Sturmian bounds for H₁₄¹³⁺ as a staggered hexagonal dumbbell

Nucleus 1 (charge 1) is at (0,0,0.9); nucleus 2 (charge 1) is at (0,0,−0.9); nuclei 3–8 (charge 1) are at height z = 1.8, 1.5 from the z axis, at azimuths 0°, 60°, …, 300°; nuclei 9–14 (charge 1) are at height z = −1.8, 1.5 from the z axis, at azimuths 30°, 90°, …, 330°. They are held fixed. An electron in ℝ³, at distances r₁, …, r₁₄ from them, has H = −½Δ − 1/r₁ − … − 1/r₁₄ in atomic units. We enclose its ground energy E.

Bounds are rounded outwards (lower ones down, upper ones up), and the ratios Mv/v up for E's lower bound and down for its upper one. Gaps and percentages of −E come from the printed bounds.

The point group D₆d makes the sites within {1,2} and {3–14} equivalent. The table gives the distances Rᵢⱼ, the potential of the other charges Zⱼ, and ⟨H⟩ (rounded up) in each nucleus's own 1s orbital. Distances, overlaps and matrices are shown rounded, but used unrounded.
site | to 1,2 | to 3–14 | Σ Zⱼ/Rᵢⱼ | 1s energy
1 | 1.8 | 1.75 (×6), 3.09 (×6) | 5.93 | −6.08
3 | 1.75, 3.09 | 1.5 (×2), 2.60 (×2), 3, 3.68 (×2), 4.18 (×2), 4.62 (×2) | 4.79 | −5.04
Site 1 gives E ≤ −6.08, and merging all 14 units of charge gives E ≥ −98.

In the inner product of −½Δ + k²/2, k/rᵢ = Σₙ Pᵢₙ/n, where Pᵢₙ projects on the n² Sturmians of shell n about site i (hydrogen orbitals, all with exponent k). So H ≥ −k²/2 exactly when K = Σ ZᵢPᵢₙ/n is at most k (Birman–Schwinger). Past shell N, replacing 1/n by 1/(N+1) raises K and gives a lower bound on E, while replacing it by 0 gives an upper bound. As Σₙ Pᵢₙ = 1, either leaves a finite matrix.

For N = 1, K ≤ 7 + ½Σ ZᵢPᵢ₁, and that sum's nonzero eigenvalues are those of Mᵢⱼ = S(Rᵢⱼ)Zⱼ, with the overlap S(R) = (1+kR)e^(−kR). For a positive v, the top one lies between the least and greatest (Mv)ᵢ/vᵢ (Collatz–Wielandt). At k = 7.6, S(1.5) = 0.00014 and the rest are under 0.0005. With v = 1 the greatest ratio is 1.001. So K ≤ 7 + 1.001/2 ≤ 7.6, and E ≥ −28.88.
For the upper bound, K ≥ Σ ZᵢPᵢ₁. At k = 1.85, S(1.5) = 0.235, S(1.75) = 0.167, S(1.8) = 0.155, S(2.60) = 0.047, S(3) = 0.025, S(3.09) = 0.022, S(3.68) = 0.0086, S(4.18) = 0.0038 and S(4.62) = 0.0018. Here are M, with its columns summed over equivalent sites, and a v:
M | 1,2 | 3–14 | v | Mv/v
1 | 1.155 | 1.132 | 3 | 1.909
3 | 0.189 | 1.620 | 2 | 1.902
So K reaches 1.902 ≥ 1.85, and E ≤ −1.71125.

More shells, with k tuned, give these bounds in interval arithmetic. Only functions invariant under D₆d are needed, as the ground state is positive.
N | functions | tail 14/(N+1) | lower | upper | gap/(−E) | time
1 | 2 | 7 | −28.2 | −1.7 | 411% | 20 ms
2 | 7 | 14/3 | −14.3 | −2.8 | 178% | 20 ms
3 | 16 | 7/2 | −9.26 | −3.79 | 85% | 20 ms
4 | 30 | 14/5 | −7.46 | −4.64 | 44% | 20 ms
6 | 77 | 2 | −6.58 | −5.91 | 10% | 30 ms
8 | 159 | 14/9 | −6.47 | −6.35 | 1.9% | 40 ms
12 | 463 | 14/13 | −6.452 | −6.438 | 0.22% | 0.2 s
16 | 1017 | 14/17 | −6.4487 | −6.4435 | 0.081% | 1.1 s
20 | 1894 | 2/3 | −6.4478 | −6.4452 | 0.040% | 4.9 s
From N = 12 to 20 the gap falls like N^−3.3. The upper bound passes site 1's −6.08 by N = 8. An uncertified Ritz calculation in 638 Gaussians gives −6.4468.

A cut only misprices the weight beyond it. Here, uncertified, are the N = 20 trial state's weights ⟨Pᵢₙ⟩ in percent, the Gaussians' ⟨1/rᵢ⟩ = −∂E/∂Zᵢ, and the same derivative of the N = 2 lower bound.
site | n=1 | 2 | 3 | 4 | 5 | 6 | 7 | n>7 | ⟨1/rᵢ⟩ | at N=2
1 | 18.7 | 24.6 | 19.2 | 16.3 | 13.1 | 6.2 | 1.3 | 0.6 | 0.913 | 1.98
3 | 1.1 | 4.5 | 11.8 | 19.7 | 20.5 | 15.5 | 12.3 | 14.6 | 0.450 | 2.03
So ⟨−½Δ⟩ ≈ −6.447 + 2×0.913 + 12×0.450 ≈ 0.78. Cutting only some sites from 12 shells to 2 drops the lower bound from −6.452 to −13.13 for {3–14} (104% of −E) and −6.667 for {1,2} (3.3%).

Multiplying every length by t, at N = 12, with the nuclear repulsion U ≥ 34.64/t:
t | E | gap/(−E) | E + U at least
0.25 | [−20.6210, −20.6163] | 0.023% | 117
0.5 | [−11.7405, −11.7336] | 0.059% | 57.5
0.75 | [−8.2948, −8.2854] | 0.11% | 37.8
1 | [−6.452, −6.438] | 0.22% | 28.1
1.25 | [−5.302, −5.284] | 0.34% | 22.4
1.5 | [−4.518, −4.493] | 0.56% | 18.5
2 | [−3.523, −3.473] | 1.4% | 13.7
E rises with t (Lieb–Simon), so each row's lower bound holds out to the next, starting from −98 at t = 0. That keeps E + U above hydrogen's −0.5 for all t ≤ 2.